CH₃ torsion in 2-acetylpyridine: the A–E splitting

The CH₃ group of 2-acetylpyridine (SMILES CC(=O)c1ccccn1), with the dihedral O–C–C–N near 180°, turns about its C–C bond. In cm⁻¹, on 2π-periodic functions,

H = −5.28 d²/dφ² + V, V = 383(1 − cos 3φ)/2 − 14(1 − cos 6φ)/2.

V was fitted to MP2/def2-TZVP energies along a relaxed scan, and F = 5.28 comes from the reduced moment of inertia; the rounded numbers define H.

H mixes the waves exp(imφ) only within a class of m modulo 3. Let E_A and E_E be the lowest levels for m ≡ 0 and m ≡ 1, and bound δ = E_E − E_A. All claims are about this model, not about experiment.

Bounds, including derived ones, are rounded outwards (lower ones down, upper ones up). Widths, ratios and the difference of two Ritz values come from the printed numbers.

With c = cos 3φ, V = 177.5 − 191.5c + 14c² ≥ 0. The positive function exp(bc) has local energy Hψ/ψ = V + 47.52(bc − b²(1 − c²)). At b = 1.2 that is 109.0712 − 134.476c + 82.4288c², least at c = 0.816, so by Barta's inequality both levels are at least 54.22.

In plane waves the diagonal is 5.28m² + 184.5, and m is coupled to m ± 3 by −95.75 and to m ± 6 by 3.5. For E_E keep the 5 waves m = −5, −2, 1, 4, 7, whose diagonal entries are 316.5, 205.62, 189.78, 268.98, 443.22. The lowest eigenvector of this block is about (0.213, 0.592, 0.692, 0.346, 0.080), and gives E_E ≤ 61.40.

Since V ≥ 0 and E_E ≤ 61.4, on the omitted waves H − E_E is at least the diagonal matrix 5.28m² − 61.4, which is 276.52 at m = −8, 466.6 at m = 10, 577.48 at m = −11 and 830.92 at m = 13, and larger beyond. Eliminating them (a Schur complement) therefore takes at most Σₘ H_am H_mb/(5.28m² − 61.4) from the block, as a matrix in a and b. The corners lose 95.75²/276.52 + 3.5²/577.48 = 33.176 at m = −5 and 95.75²/466.6 + 3.5²/830.92 = 19.663 at m = 7; the off-diagonal entries beside them lose −1.21 and −0.718, and the diagonal loses 0.0443 at m = −2 and 0.0263 at m = 4. With 59.90 subtracted from its diagonal, the lowered block has the positive pivots 223.4, 105.7, 45.73, 21.32, 0.57. So E_E ≥ 59.90.

Keeping more waves of least |m| in each class gives:

waves | E_A | E_E | δ | width/final δ | time
1 | ≤ 184.5 | ≤ 189.8 | no bound | – | 1 ms
3 | [38, 73] | [−6, 75] | [−79, 37] | 8700 | 8 ms
5 | [60.246, 61.008] | [59.90, 61.40] | [−1.2, 1.2] | 180 | 20 ms
7 | [60.5086, 60.5160] | [60.518, 60.539] | [0.002, 0.031] | 2.2 | 30 ms
9 | [60.510244, 60.510262] | [60.523583, 60.523662] | [0.013321, 0.013418] | 0.0073 | 50 ms
11 | [60.51024675, 60.51024676] | [60.52359577, 60.52359582] | [0.01334901, 0.01334907] | 4.5×10⁻⁶ | 70 ms

With 1 wave the omitted floor, 47.52 at |m| = 3, is not above the rounded upper bound 184.5, so E_A has no Schur bound. Barta's bound misses E_A by 6.3, or 470 times δ, and the Schur bound overtakes it with 5 waves. The two levels' brackets separate with 7 waves. The difference of two Ritz values is no bound: with 5 waves it is 0.39. For 2-acetylpyridine the splitting is 400.19 to 400.20 MHz, 0.00253 of the free rotor's value 5.28 cm⁻¹.

Changing one thing at a time:

change | waves | E_A | δ | lower end/0.01334901
CD₃ (F = 2.67) | 15 | [43.460, 43.461] | [0.0001270, 0.0001271] | 0.00951
CT₃ (F = 1.81) | 17 | [35.924, 35.925] | [4.104×10⁻⁶, 4.105×10⁻⁶] | 0.000307
cos 6φ term dropped | 13 | [64.323, 64.324] | [0.0116941, 0.0116942] | 0.876
coefficient 383 lowered to 330 | 11 | [55.434, 55.435] | [0.02680, 0.02681] | 2.01
coefficient 383 raised to 440 | 11 | [65.564, 65.565] | [0.006581, 0.006583] | 0.493

Without the term in cos 6φ H is Mathieu's operator with q = 383/47.52 ≈ 8.05976. The deep-well formula 285.12·√(2/π)·q^(3/4)·exp(−4√q) gives 0.01273, which is 1.09 times the certified 0.0116941.

Gaps and ratios use the printed bounds unless stated. Intermediate decimals and uncertified values are each rounded from full precision. The final splitting is the row with 11 waves.